N-representability conditions beyond T1 and T2: H₅⁻ as a trigonal bipyramid with edges of 2.25 Å

H₅⁻, as a trigonal bipyramid (apexes last) with edges of 2.25 Å. We keep all 6 electrons, in 5 localized RHF/6-31G orbitals. Filled in the mean field: 1 = σ(H1–H4), 2 = σ(H1–H5), 3 = σ(H2–H3). Empty: 4 = σ*(H2–H3), 5 = σ*(H4–H1–H5).

H = Σ h_pq E_pq + ½ Σ (pq|rs)(E_pq E_rs − δ_qr E_ps), where E_pq = a_p†a_q + b_p†b_q, and a and b annihilate up and down electrons. Our bounds are for this finite model, defined by these rounded integrals, with h_pq = h_qp, (pq|rs) = (qp|rs) = (rs|pq) and all others zero. Repulsion integrals under 2 were replaced by their mean field. All energies are in millihartree.
h11 = −1386, h22 = −1386, h33 = −1419, h44 = −1378, h55 = −1304, h12 = −64, h13 = −61, h15 = 40, h23 = −61, h25 = 40, h35 = 2
(11|11) = 415, (11|22) = 223, (11|33) = 241, (11|44) = 233, (11|55) = 336, (22|22) = 415, (22|33) = 241, (22|44) = 233, (22|55) = 336, (33|33) = 382, (33|44) = 418, (33|55) = 251, (44|44) = 479, (44|55) = 241, (55|55) = 375
(12|12) = 34, (13|13) = 12, (14|14) = 3, (15|15) = 123, (23|23) = 12, (24|24) = 3, (25|25) = 123, (34|34) = 186, (35|35) = 25, (45|45) = 15
(11|12) = 2, (11|15) = 78, (11|23) = −15, (11|25) = −74, (11|35) = 20, (22|12) = 2, (22|13) = −15, (22|15) = −74, (22|25) = 78, (22|35) = 20, (33|12) = 10, (33|13) = 17, (33|15) = −14, (33|23) = 17, (33|25) = −14, (33|35) = −34, (44|12) = 4, (44|13) = 25, (44|15) = −6, (44|23) = 25, (44|25) = −6, (44|35) = −52, (55|12) = 17, (55|13) = −16, (55|15) = −19, (55|23) = −16, (55|25) = −19, (55|35) = 32
(12|13) = −14, (12|15) = −44, (12|23) = −14, (12|25) = −44, (12|35) = 16, (13|15) = 24, (13|23) = 9, (13|25) = 11, (13|35) = −14, (14|24) = 2, (14|34) = 19, (14|45) = −5, (15|23) = 11, (15|25) = −6, (15|35) = −20, (23|25) = 24, (23|35) = −14, (24|34) = 19, (24|45) = −5, (25|35) = −20, (34|45) = −52

We want a narrow window on the energy E of the lowest singlet. What should we reach for if even the three-index conditions T1 and T2 aren't enough? The variational 2-RDM (two-electron reduced density matrix) lower bound, or bootstrap, is a semidefinite program. Its unknowns are the one- and two-body moments (expectation values), and it minimizes ⟨H⟩ under conditions that the true state meets. The moments that it finds, the minimizer, need not be those of any state. They can be taken real, and averaged over spin rotations and the changes of orbitals' signs that leave H unchanged. We start with the sum rules ⟨N⟩ = 6, ⟨E_pq N⟩ = 6⟨E_pq⟩ and ⟨S²⟩ = 0, and with ⟨O†O⟩ ≥ 0 for every O that removes two electrons (the P condition), adds two (Q) or moves one (G). Once we have added the three-index conditions, we set a target for the gap. At each step we try several further conditions, and keep the cheapest that meets the target, or else the cheapest that gains at least two thirds as much as the best.

For orbital 1, say, α1 = a1†a1, β1 = b1†b1, α1′ = 1 − α1, n1 = E11, m1 = 2 − n1, S1 is its spin, and s1 and d1 project on single and double occupation. A configuration lists the number of electrons in each orbital. The upper bound comes from a trial state, here the lowest singlet eigenvector, at −4673.631. Its main configurations, with their weights rounded down, are 22200 54.0%, 22020 28.3%, 20202 4.1%, 02202 4.1%, 20022 1.9%, 02022 1.9%. Numbers are computed in floating point unless they are called proved. Proved bounds are rounded outwards. Unproved energies and gains can be off by 1 in their last digit, as we round them so that they add up. Working uses the printed numbers, an expectation value given without working uses the unrounded moments, and a 0 may be a small number rounded.

P, Q and G give −4699.041, which leaves a gap of 25.410. We show a few of the moments, rounded, in units of 10⁻³. We mostly pick ones that differ a lot from the trial state's, or that a test below depends on.
moment | meaning | trial state | minimizer
d4 | σ*(H2–H3) doubly occupied | 344 | 138
d5 | σ*(H4–H1–H5) doubly occupied | 140 | 167
m3 | holes in σ(H2–H3) | 704 | 631
S1·S4 | spin correlation of σ(H1–H4) and σ*(H2–H3) | 0 | −148
S4·S5 | spin correlation of σ*(H2–H3) and σ*(H4–H1–H5) | 0 | −166
E31 | an electron from σ(H1–H4) to σ(H2–H3) | 51 | 178
E53 | an electron from σ(H2–H3) to σ*(H4–H1–H5) | −116 | 69
Against the trial state, the minimizer changes the terms of H that move no electrons by −34.04. Among the others, it saves most on moving an electron from σ(H2–H3) to σ*(H4–H1–H5) (−34.66), then an electron from σ(H1–H4) to σ(H2–H3) (−12.10), then an electron from σ(H1–H5) to σ(H2–H3) (−12.10).

Erdahl's T1 condition is ⟨O†O + OO†⟩ ≥ 0 for any sum O of products of three annihilators. The three-body terms cancel. T2 is like T1, but for products of a creator followed by two annihilators. The negative eigenvalues of the whole T1 matrix, over spin orbitals, add up to −844 in those units, with most weight on products of the orbitals 344 (17%), 125 (9%), 135 (7%) and 235 (7%). Those of T2 add up to −3640, led by 4†15 (8%), 4†25 (8%), 5†45 (6%) and 3†35 (5%).

To find the numbered tests, we scan thousands of simple inequalities at the minimizer, and pick a few that it breaks, favouring short ones with a large estimated gain.

(1) The spin of σ*(H2–H3) can couple to σ*(H4–H1–H5) only while that holds one electron, and S4·S5 is −¾ in a singlet and ¼ in a triplet. So S4·S5 ≥ −¾ s5.
⟨¾ s5 + S4·S5⟩ = ¾(161) + (−166) ≈ −45, which is impossible. The trial state gives 24.2.

(2) X = α4 + β4 − α3′ takes integer values, so X(X − 1) ≥ 0.
⟨½X(X − 1)⟩ = ⟨α3′ − α3′α4 − α3′β4 + α4β4⟩ = 315 − 248 − 261 + 138 = −56, which is impossible. The trial state gives 21.4.

T2′ extends T2 by letting each of its two squares add its own single annihilators, on any of the same orbitals, to O.
Adding all of T1, which costs 875, leaves 5.211. Adding all of T2′ as well, which costs 10455, leaves 0.882.

Step 1. Together they give −4674.513, which leaves a gap of 0.882. We set a target of 0.04. The unit is now 10⁻⁴.
moment | meaning | trial state | minimizer
S1·S4 | spin correlation of σ(H1–H4) and σ*(H2–H3) | 0 | −129
S2·S4 | spin correlation of σ(H1–H5) and σ*(H2–H3) | 0 | −129
S4·S5 | spin correlation of σ*(H2–H3) and σ*(H4–H1–H5) | 0 | −242
E31 | an electron from σ(H1–H4) to σ(H2–H3) | 506 | 692
E53 | an electron from σ(H2–H3) to σ*(H4–H1–H5) | −1164 | −1004
Against the trial state, the minimizer changes the terms of H that move no electrons by −3.20. Among the others, it saves most on moving an electron from σ(H2–H3) to σ*(H4–H1–H5) (−4.23), then an electron from σ(H1–H4) to σ(H2–H3) (−2.09), then an electron from σ(H1–H5) to σ(H2–H3) (−2.09).

We can ask that a few orbitals have a positive reduced density matrix, with only the electron numbers and spins that the other orbitals can complete. Its higher moments are new unknowns, shared with any other condition on those orbitals.
A condition's cost is its number of Lagrange multipliers: one for an equation or inequality, and r(r + 1)/2 for each spin block with r rows, which makes 1000 for P, Q and G. Its least eigenvalue is that of its matrix at the current minimizer, in the moments' units, with a row for each distinct product of operators. Its gain is the rise in the bound when we add it and solve again. A density matrix has a row for each allowed state. Higher moments are chosen to make the least eigenvalue as large as possible, even where kept conditions share them.
To search for good orbitals for a type and size of condition, we find its least eigenvalue on up to 20 sets, and try those where it is lowest.
condition | cost | least eigenvalue | gain
density matrix of {1,2,5} | 91 | −1.8 | 0.146
density matrix of {1,2,3,5} | 475 | −3.7 | 0.838
density matrix of {1,3,4,5} | 475 | −1.3 | 0.183
density matrix of {2,3,4,5} | 475 | −1.3 | 0.183
density matrices of all triples | 910 | −1.8 | 0.147
We keep the density matrix of {1,2,3,5}, and the gap falls to 0.044.

Step 2. The unit is now 10⁻⁵.
moment | meaning | trial state | minimizer
S1·S4 | spin correlation of σ(H1–H4) and σ*(H2–H3) | 0 | −49
S2·S4 | spin correlation of σ(H1–H5) and σ*(H2–H3) | 0 | −49
S4·S5 | spin correlation of σ*(H2–H3) and σ*(H4–H1–H5) | 0 | −121
E31 | an electron from σ(H1–H4) to σ(H2–H3) | 5060 | 5159
E53 | an electron from σ(H2–H3) to σ*(H4–H1–H5) | −11638 | −11523

The Brillouin conditions are ⟨[H, E_pq]⟩ = 0, which holds in any eigenstate.
condition | cost | least eigenvalue | gain
Brillouin conditions | 10 | – | 0.000
density matrix of {3,4,5} | 91 | −0.07 | 0.025
density matrix of {1,2,3,4} | 475 | −1.7 | 0.043
density matrix of {1,3,4,5} | 475 | −1.5 | 0.044
density matrix of {2,3,4,5} | 475 | −1.5 | 0.044
We keep the density matrix of {3,4,5}, and the gap falls to 0.019.

These two additions cost 566, and meet the target. Leaving out each addition in turn would lose 0.863 and 0.025. With our additions but without T2′, the gap would be 0.059.

For the conditions that we kept, the Lagrange multipliers write H as a constant plus terms with nonnegative expectation values (a sum-of-squares certificate, too long to print). Rounding them and the trial state, checking in exact arithmetic and rounding the result outwards proves −4673.650 ≤ E ≤ −4673.630.
Evaluating the certificate in the trial state shows where the remaining gap is, rounded so as to add up: 0.001 in all of T1, 0.010 in all of T2′, 0.002 in the density matrix of {1,2,3,5} and 0.006 in the density matrix of {3,4,5}. The other conditions have under 0.001 each.